Casimir bounds for spins 1 on a polyhedron of 4 triangles and 8 quadrilaterals

All 12 sites have spin s = 1. H = Σ J Sᵢ·Sⱼ over 22 bonds:
J = 4 on 1–7, 1–12, 2–3, 2–11, 3–4, 3–6, 3–7, 4–11, 5–6, 5–10, 6–7, 6–9, 7–8, 8–12, 9–10, 10–11, 10–12, 11–12
J = 1 on 1–2, 4–5, 7–12, 8–9
Bound E₀, the lowest of its 531,441 energies, by splitting H into solvable pieces.

Bounds are rounded outwards (lower ones down, upper ones up). Gaps, the slack and its shares come from the printed numbers.

If H is a sum of pieces, E₀ is at least the sum of their lowest eigenvalues. S(A) sums the spins on the sites A, so S(A)² = Σ s(s+1) + 2Σ Sᵢ·Sⱼ. Two such spins of sizes a and b, coupled to c (written a ⊗ b → c), have S(A)·S(B) = [c(c+1) − a(a+1) − b(b+1)]/2. Images are under the 4 symmetries generated by (1 8)(2 9)(3 6)(4 5)(10 11) and (1 8)(2 9)(3 10)(4 5)(6 11)(7 12).

Minimizing each bond, E₀ ≥ −4×1×(1 + 1) − 18×4×1×(1 + 1) = −152. That would need S₇·S(1,3,6,8,12) = −5×2 = −10, below its minimum −6.

A star is a site with some of its neighbours. A linear program shares the couplings among stars:
  0.5 S₇·S(1,3,6,8,12) ≥ −0.5×1×(5 + 1) = −3; likewise S₁₂·S(1,7,8,10,11)
  3.5 S₇·S(1,3,6,8) ≥ −3.5×1×(4 + 1) = −17.5; likewise S₁₂·S(1,8,10,11)
  S₂·S(1,3,11) ≥ −1×(3 + 1) = −4; likewise S₉·S(6,8,10)
  2 S₃·S(2,4,6) ≥ −2×1×(3 + 1) = −8; likewise S₆·S(3,5,9), S₁₀·S(5,9,11) and S₁₁·S(2,4,10)
  0.5 S₄·S(3,5,11) ≥ −0.5×1×(3 + 1) = −2; likewise S₅·S(4,6,10)
  S₂·S(3,11) ≥ −1×(2 + 1) = −3; likewise S₉·S(6,10)
  1.5 S₄·S(3,11) ≥ −1.5×1×(2 + 1) = −4.5; likewise S₅·S(6,10)
Pairs in several pieces get their full J: 3.5 + 0.5 = 4 on 1–7, 3–7; 2 + 2×1 = 4 on 2–3; 2 + 1.5 + 0.5 = 4 on 3–4; 2×2 = 4 on 3–6; 2×0.5 = 1 on 4–5, 7–12 (and pairs equivalent by symmetry). So E₀ ≥ −2×3 − 2×17.5 − 2×4 − 4×8 − 2×2 − 2×3 − 2×4.5 = −100. No weights do better: ⟨Sᵢ·Sⱼ⟩ = −1 on 1–2, 3–6, 3–7, 4–5, 6–7, 7–12, 8–9, 10–11, 10–12, 11–12; −1.5 on 1–7, 1–12, 2–3, 2–11, 3–4, 4–11, 5–6, 5–10, 6–9, 7–8, 8–12, 9–10 obeys all such inequalities at this energy. But it makes S(1,7,12)² = 6 + 2×(−2×1.5 − 1) = −2, below its minimum 0.

Adding triangles:
  S₂·S(1,3,11) ≥ −1×(3 + 1) = −4; likewise S₉·S(6,8,10)
  0.5 S₄·S(3,5,11) ≥ −0.5×1×(3 + 1) = −2; likewise S₅·S(4,6,10)
  0.25 S(1,7,12)² ≥ 0; likewise S(7,8,12)²
  3 S₂·S(3,11) ≥ −3×1×(2 + 1) = −9; likewise S₉·S(6,10)
  2 S(3,6,7)² ≥ 0; likewise S(10,11,12)²
  3.5 S₄·S(3,11) ≥ −3.5×1×(2 + 1) = −10.5; likewise S₅·S(6,10)
  3.5 S₇·S(1,8) ≥ −3.5×1×(2 + 1) = −10.5; likewise S₁₂·S(1,8)
Pairs in several pieces get their full J: 3.5 + 0.5 = 4 on 1–7, 3–4; 3 + 1 = 4 on 2–3; 2×0.5 = 1 on 4–5, 7–12 (and pairs equivalent by symmetry). Subtract the squares' s(s+1) terms, 13.5×2 = 27. So E₀ ≥ −2×4 − 2×2 − 2×9 − 2×10.5 − 2×10.5 − 27 = −99. Bicliques such as S(1,3)·S(2,7) gain nothing.

Any state's mean energy bounds E₀ from above. A collinear state with 2, 4, 5, 7, 9, 12 down frustrates 3–6, 4–5, 7–12, 10–11 and gives −16×4 − 2×1 + 2×1 + 2×4 = −56. In a coupled state Sᵢ acts as gᵢS(A) (projection theorem), with g = 1 at first. Joining A to B adds the energy K times the product S(A)·S(B), where K = Σ J gᵢgⱼ over the bonds between them:
  Align S(1,6,8) to 3: g = 1/3.
  Align S(2,4) to 2: g = 1/2.
  Align S(3,11) to 2: g = 1/2.
  Align S(5,9,12) to 3: g = 1/3.
  S(5,9,12) with S₁₀, 3 ⊗ 1 → 2: product (6 − 12 − 2)/2 = −4, K = 3×4×(1/3) = 4, energy −16; g scales by (12 − 4)/6 = 4/3 and −1/3.
  S(2,4) with S(3,11), 2 ⊗ 2 → 0: product (0 − 6 − 6)/2 = −6, K = 4×4×(1/2)×(1/2) = 4, energy −24.
  S(1,6,8) with S(5,9,10,12), 3 ⊗ 2 → 1: product (2 − 12 − 6)/2 = −8, K = 4×4×(1/3)×(4/9) + 1×(1/3)×(4/9) = 68/27, energy −544/27; g scales by (12 − 8)/2 = 2 and −1.
  S(1,5,6,8,9,10,12) with S₇, 1 ⊗ 1 → 0: product (0 − 2 − 2)/2 = −2, K = 3×4×(2/3) + 1×(−4/9) = 68/9, energy −136/9.
So E₀ ≤ −16 − 24 − 544/27 − 136/9 = −2032/27, with S = 0.

method | certified E₀ | relative gap to −81.513
22 bonds | ≥ −152.000 | 86%
+ 120 stars | ≥ −100.000 | 23%
+ 4 triangles | ≥ −99.000 | 21%
+ 9 bicliques | ≥ −99.000 | 21%
+ mixtures of S(A)², S(B)², S(A)·S(B) on pairs, ≤ 6 connected sites, stars or bicliques (0.2 s) | ≥ −87.961 | 7.9%
SDP, ⟨O†O⟩ ≥ 0 for O linear in the spins (24 moments, <0.1 s) | ≥ −121.495 | 49%
SDP, O quadratic (651 moments, 0.5 s) | ≥ −82.920 | 1.7%
collinear | ≤ −56.000 | 31%
coupled | ≤ −75.259 | 7.7%
matrix-product state (80 multiplets kept, S = 0, 1 s) | ≤ −81.513 | 0

Uncertified ⟨Sᵢ·Sⱼ⟩, averaged over images, in the matrix-product state (coupled state in brackets): −0.645 (−0.593) on 1–2, −1.398 (−1.259) on 1–7, −1.399 (−1.380) on 2–3, −1.400 (−1.380) on 3–4, −0.550 (0.000) on 3–6, −0.561 (−0.667) on 3–7, −0.639 (0.000) on 4–5, 0.953 (0.889) on 7–12. The last split's slack, −81.513 + 99 = 17.487, divides among its pieces by how far their means in that state (from unrounded correlations) exceed their minima:
piece | mean | minimum | share with images
2 S(3,6,7)² | 5.3 | 0 | 61%
3.5 S₇·S(1,8) | −9.78 | −10.5 | 8%
3.5 S₄·S(3,11) | −9.80 | −10.5 | 8%
3 S₂·S(3,11) | −8.40 | −9 | 7%
0.25 S(1,7,12)² | 0.58 | 0 | 7%
S₂·S(1,3,11) | −3.44 | −4 | 6%
0.5 S₄·S(3,5,11) | −1.72 | −2 | 3%